A moment hierarchy for spins 1 on a triangulated polyhedron with 16 vertices

All 16 sites have spin s = 1. H = Σ J Sᵢ·Sⱼ over 42 bonds:
J = 1 on the path 1–2–…–16, 1–4, 1–7, 2–4, 2–5, 2–6, 2–7, 3–5, 4–7, 4–8, 5–8, 5–15, 6–9, 6–10, 6–15, 7–9, 8–15, 8–16, 9–12, 9–16, 10–12, 10–14, 10–15, 11–14, 12–14, 12–16, 13–16, 14–16
It has 4.3×10⁷ states and 8 site symmetries. Enclose its ground-state energy E₀.

Bounds are rounded outwards (lower ones down, upper ones up). Gaps and percentages come from the printed bounds.

Luttinger–Tisza. As a matrix, J + diag(μ) ⪰ 0 for μ = 1.84 on {1,3,11,13}, 2.12 on {2,4,12,14}, 2.46 on {5,7,10,16} and 3.08 on {6,8,9,15}. Then H + ½Σ μSᵢ² is a sum of squares, and E₀ ≥ −½Σ μ s(s+1) = −½(4×1.84×2 + 4×2.12×2 + 4×2.46×2 + 4×3.08×2) ≥ −38.000. With s² instead, unentangled states have ⟨H⟩ ≥ −19.000.

Or split H into solvable pieces and their symmetry images, and add up the minima. S(A) sums the spins on the sites A:
  0.5 S₁·S(2,4,7) ≥ −0.5×1×(3 + 1) = −2; likewise S₃·S(2,4,5), S₁₁·S(10,12,14) and S₁₃·S(12,14,16)
  0.25 S(1,2,4,7)² ≥ 0; likewise S(2,3,4,5)², S(10,11,12,14)² and S(12,13,14,16)²
  0.25 S(2,5,6)² ≥ 0 [8 images]
  0.25 S(5,6,15)² ≥ 0 [8 images]
Pairs in several pieces get their full J: 2×0.5 = 1 on 1–2, 1–7, 2–4, 2–5, 2–6, 5–6, 5–15, 6–9 (and pairs equivalent by symmetry). Subtract the squares' s(s+1) terms, 16×2 = 32. So E₀ ≥ −4×2 − 32 = −40.

From above, couple spins of sizes a and b to c (a ⊗ b → c), step by step. In a coupled state Sᵢ acts as gᵢS(A) (projection theorem), with g = 1 at first. Joining A to B adds the energy K times the product S(A)·S(B), where K = Σ J gᵢgⱼ over the bonds between them:
  Align S(1,3,8) to 3: g = 1/3.
  Align S(2,15) to 2: g = 1/2.
  Align S(5,7,10,16) to 4: g = 1/4.
  Align S(6,14) to 2: g = 1/2.
  Align S(9,11,13) to 3: g = 1/3.
  S(9,11,13) with S₁₂, 3 ⊗ 1 → 2: product (6 − 12 − 2)/2 = −4, K = 3×1×(1/3) = 1, energy −4; g scales by (12 − 4)/6 = 4/3 and −1/3.
  S(2,15) with S(9,11,12,13), 2 ⊗ 2 → 4: product (20 − 6 − 6)/2 = 4, K = 0, energy 0; g scales by 1/2 and 1/2.
  S(2,9,11,12,13,15) with S(5,7,10,16), 4 ⊗ 4 → 4: product (20 − 20 − 20)/2 = −10, K = 5×1×(1/4)×(1/4) + 5×1×(2/9)×(1/4) + 2×1×(−1/6)×(1/4) = 73/144, energy −365/72; g scales by 1/2 and 1/2.
  S(2,5,7,9…13,15,16) with S(6,14), 4 ⊗ 2 → 2: product (6 − 20 − 6)/2 = −10, K = 8×1×(1/8)×(1/2) + 3×1×(1/9)×(1/2) + 1×(−1/12)×(1/2) = 0.625, energy −6.25; g scales by (20 − 10)/6 = 5/3 and −2/3.
  S(2,5,6,7,9…16) with S₄, 2 ⊗ 1 → 3: product (12 − 6 − 2)/2 = 2, K = 3×1×(5/24) = 0.625, energy 1.25; g scales by (6 + 2)/12 = 2/3 and 1/3.
  S(1,3,8) with S(2,4,5,6,7,9…16), 3 ⊗ 3 → 0: product (0 − 12 − 12)/2 = −12, K = 8×1×(5/36)×(1/3) + 3×1×(1/3)×(1/3) + 1×(10/81)×(1/3) = 181/243, energy −724/81.
So E₀ ≤ −4 − 365/72 − 6.25 + 1.25 − 724/81 < −23.007, with S = 0.

Matrix-product states of spin 0 keeping 10, 30, 100 and 300 multiplets (5 s) certify E₀ ≤ −25.096, −25.464, −25.494 and −25.494. From below, minimize ⟨H⟩ over moments that obey ⟨O†O⟩ ≥ 0 for O in a growing span of operators, and two commutator conditions that any ground state meets. Quadratics are Sᵢ·Sⱼ, Sᵢ×Sⱼ and the symmetric traceless tensors SᵢᵃSⱼᵇ (also with i = j). Gaps are relative to the best trial energy, −25.494:
  the identity and the 16 spins, which is Luttinger–Tisza with the best μ (26 moments, <0.1 s): E₀ ≥ −37.910, gap 49%
  + quadratics on the 42 bonds (420 moments, 0.3 s): E₀ ≥ −27.194, gap 6.7%
  + quadratics on 88 pairs within distance 2 (995 moments, 1 s): E₀ ≥ −26.508, gap 4.0%
  + quadratics on all 120 pairs (1112 moments, 2 s): E₀ ≥ −26.476, gap 3.9%
  + ⟨[H, Sᵢ·Sⱼ×Sₖ]⟩ = 0 (1112 moments, 2 s): E₀ ≥ −26.456, gap 3.8%
  + ⟨[O†, [H, O]]⟩ ≥ 0 (1112 moments, 8 s): E₀ ≥ −26.306, gap 3.2%
So −1.6442 ≤ E₀/16 ≤ −1.5933. Entanglement gains at least −19 + 25.494 = 6.494, and the enclosure's width, 0.812, is 13% of that.

The quadratics gain 11.434 in reaching −26.476. That bound falls to −27.766 (11% of the gain lost) without Sᵢ·Sⱼ, falls to −32.322 (51% of the gain lost) without Sᵢ×Sⱼ and barely changes without the tensors.

Uncertified mean ⟨Sᵢ·Sⱼ⟩ in the last relaxation (trial state in brackets), for 52 of the 120 pairs:
  distance 1: −1.160 (−1.179) on 8 pairs like 1–2, −0.420 (−0.311) on 4 pairs like 1–7, 0.878 (0.919) on 2 pairs like 2–4, −0.427 (−0.408) on 8 pairs like 2–5, −0.688 (−0.674) on 4 pairs like 2–6, −0.782 (−0.780) on 8 pairs like 5–6, −0.594 (−0.582) on 4 pairs like 5–15
  distance 2: 0.903 (0.955) on 2 pairs like 1–3
  distance 3: −0.068 (−0.068) on 8 pairs like 1–10
  distance 4: −0.696 (−0.770) on 4 pairs like 1–11
The pieces' gap of 57% arises as the trial state's unrounded correlations give 0.5 S₁·S(2,4,7) ≈ −1.33 against −2, 0.25 S(1,2,4,7)² ≈ 0.72 against 0, 0.25 S(2,5,6)² ≈ 0.57 against 0 and 0.25 S(5,6,15)² ≈ 0.55 against 0.

With ⟨H⟩ at most the trial energy, quadratics and commutators certify that in any ground state ⟨Sᵢ·Sⱼ⟩, averaged over the 2 pairs like 2–4, is in [−0.486, 1], which leaves its sign open. Likewise S(S+1) ≤ 6.5, so the total spin is at most 2.